Sums of squares for the gap of a qutrit chain with a matrix-product ground state

On an infinite chain with the states |0⟩, |1⟩, |2⟩, Ω has amplitudes ⋯A(s₁)A(s₂)⋯, where
A(0) = [[1,−2], [−1,1]]
A(1) = [[1,−1], [−2,−1]]
A(2) = [[2,−1], [1,−2]]
In H = Σhᵢ, each h projects 2 adjacent sites on the kernel of their density matrix in Ω. Bound the bulk gap Δ.

All bounds are rounded outwards (lower ones down, upper ones up). The percentage width comes from the printed bounds, as does the factor after “at least”, which is rounded down.

The entries of A(s₁)A(s₂) give the 2-site states that occur in Ω:
(1,1): 3|00⟩ + 5|01⟩ + 2|10⟩ + 3|11⟩ + |12⟩ + 3|20⟩ + 4|21⟩ + 3|22⟩
(1,2): −4|00⟩ + |01⟩ + 3|02⟩ − 3|10⟩ + |12⟩ − 5|20⟩ − |21⟩
(2,1): −2|00⟩ − 3|01⟩ − |02⟩ − |10⟩ − 5|12⟩ + 3|20⟩ + 5|21⟩
(2,2): 3|00⟩ − |02⟩ + 3|10⟩ + 3|11⟩ + 4|12⟩ − 4|20⟩ + |21⟩ + 3|22⟩
They span 4 of 9 dimensions. Products of length 2 span all 2×2 matrices and 3 sites have exactly 4 zero-energy states. So on any longer stretch those differ only by their end indices, and Ω is the infinite chain's only one. The range of h is the orthogonal complement, spanned by these vectors:
|11⟩ − |22⟩
2|00⟩ + |01⟩ + |02⟩ + |10⟩ − 2|11⟩ − 2|12⟩ − 2|20⟩ + |21⟩ − |22⟩
|00⟩ + 2|01⟩ − 3|02⟩ − |10⟩ − |11⟩ − 2|12⟩ − 2|20⟩
3|11⟩ − 3|12⟩ − 3|21⟩ + 2|22⟩
3|00⟩ − 2|01⟩ + 2|02⟩ − 4|10⟩ + 2|12⟩ + |20⟩ + |21⟩

The transfer map E(X) = ΣA(s)XA(s)ᵀ is [[6,−5,−5,6], [−1,−4,3,1], [−1,3,−4,1], [6,−1,−1,6]] on X₁₁,X₁₂,X₂₁,X₂₂. From (x + 7)(x − 12)(x² + x − 8) = 0 its top eigenvalue is λ = 12, with left eigenvector L = [[20,−9], [−9,17]] and right R = diag(1, 1). The next in modulus is −7, so the correlation length is 1.86.

One site has density matrix [[188,95,11], [95,143,60], [11,60,113]]/444. A single mode Σₓe^(ikx)(Oₓ − ⟨O⟩)Ω is orthogonal to Ω, so Δ is at most its energy f/S, where f and S are the Fourier sums over all x of ⟨O₀†HOₓ⟩ and of the connected Cₓ = ⟨O₀†Oₓ⟩. Cₓ and S come from unrounded values:
O | ⟨O⟩ | C₀, C₁, C₂ | f | k | S | Δ ≤
|0⟩⟨0| | 47/111 | 0.244, 0.0168, −0.0175 | 0.2377 + 0.04348 cos k | π/2 | 0.2770 | 0.859
|0⟩⟨1| | 95/444 | 0.276, 0.00358, 0.0176 | 0.296 + 0.0592 cos k | π | 0.338 | 0.701
|0⟩⟨2| | 11/444 | 0.254, −0.0368, 0.0387 | 0.254 + 0.00508 cos k | π | 0.507 | 0.491
|1⟩⟨0| | 95/444 | 0.378, 0.00358, 0.0176 | 0.4335 + 0.08218 cos k | π | 0.4395 | 0.800
|1⟩⟨1| | 143/444 | 0.218, −0.0412, 0.0108 | 0.2520 − 0.002691 cos k | π | 0.3313 | 0.769
|1⟩⟨2| | 5/37 | 0.236, −0.0436, 0.0234 | 0.2647 − 0.02895 cos k | π | 0.4412 | 0.666
|2⟩⟨0| | 11/444 | 0.423, −0.0368, 0.0387 | 0.3947 + 0.1110 cos k | π | 0.6762 | 0.420
|2⟩⟨1| | 5/37 | 0.304, −0.0436, 0.0234 | 0.3632 + 0.01762 cos k | π | 0.5088 | 0.680
|2⟩⟨2| | 113/444 | 0.190, −28/12321, 17/73926 | 0.239 + 0.0212 cos k | π | 0.195 | 1.12
Optimizing a plane wave of one tensor B that replaces the A's on 1, 2, 3, 4, 5 sites (8, 24, 72, 216, 648 parameters, 2 s) gives Δ ≤ 0.0950, 0.09272, 0.09263, 0.09263, 0.09262 at k = π.

Lower bounds. Let εₘ be the least nonzero level of m consecutive terms with open ends. Terms more than 1 apart commute, so their products are ≥ 0, and ‖h‖ ≤ 1. Squaring the block and adding its translates, as Knabe did, then gives Δ ≥ (mεₘ − 1)/(m − 1), which no length below makes positive. More flexibly, a semidefinite program makes Σᵢⱼhᵢhⱼ/(m − |i − j|) − γΣhᵢ/m + Y⊗1 − 1⊗Y ≥ 0 on the block, where Y acts on the excited states of m − 1 terms, within each class of strings that they connect. Over all translates Y cancels and only distant products are missing, so H² ≥ γH and Δ ≥ γ.
m | largest matrix | εₘ ≥ | unknowns in Y | γ | seconds
2 | 27 | 0.2824 | 15 | fails (≈ −0.061) | 0.02
3 | 81 | 0.2316 | 276 | 0.0882 | 0.1
4 | 243 | 0.1954 | 3003 | 0.09220 | 12

What mattered at m = 3. Each version of that inequality is limited by a worst block state (uncertified), whose products at distance 0, 1, … add up to about the best γ, in units of its energy. With Y = 0 it has 15, 50, 35% of its energy on successive terms, whereas Y forces equal shares.
version | products by distance | γ
Y = 0 | 1.000, −1.154, 0.007 | none
no products beyond distance 1 | 1.000, −1.005 | none
full | 1.0000, −0.9278, 0.0161 | 0.0882

So 0.09220 ≤ Δ ≤ 0.09262, a width of 0.45% of the upper bound. The level ε₄ exceeds Δ by a factor of at least 2.1. A ring of 9 sites has gap 0.129 (uncertified), but these bounds are for the infinite chain.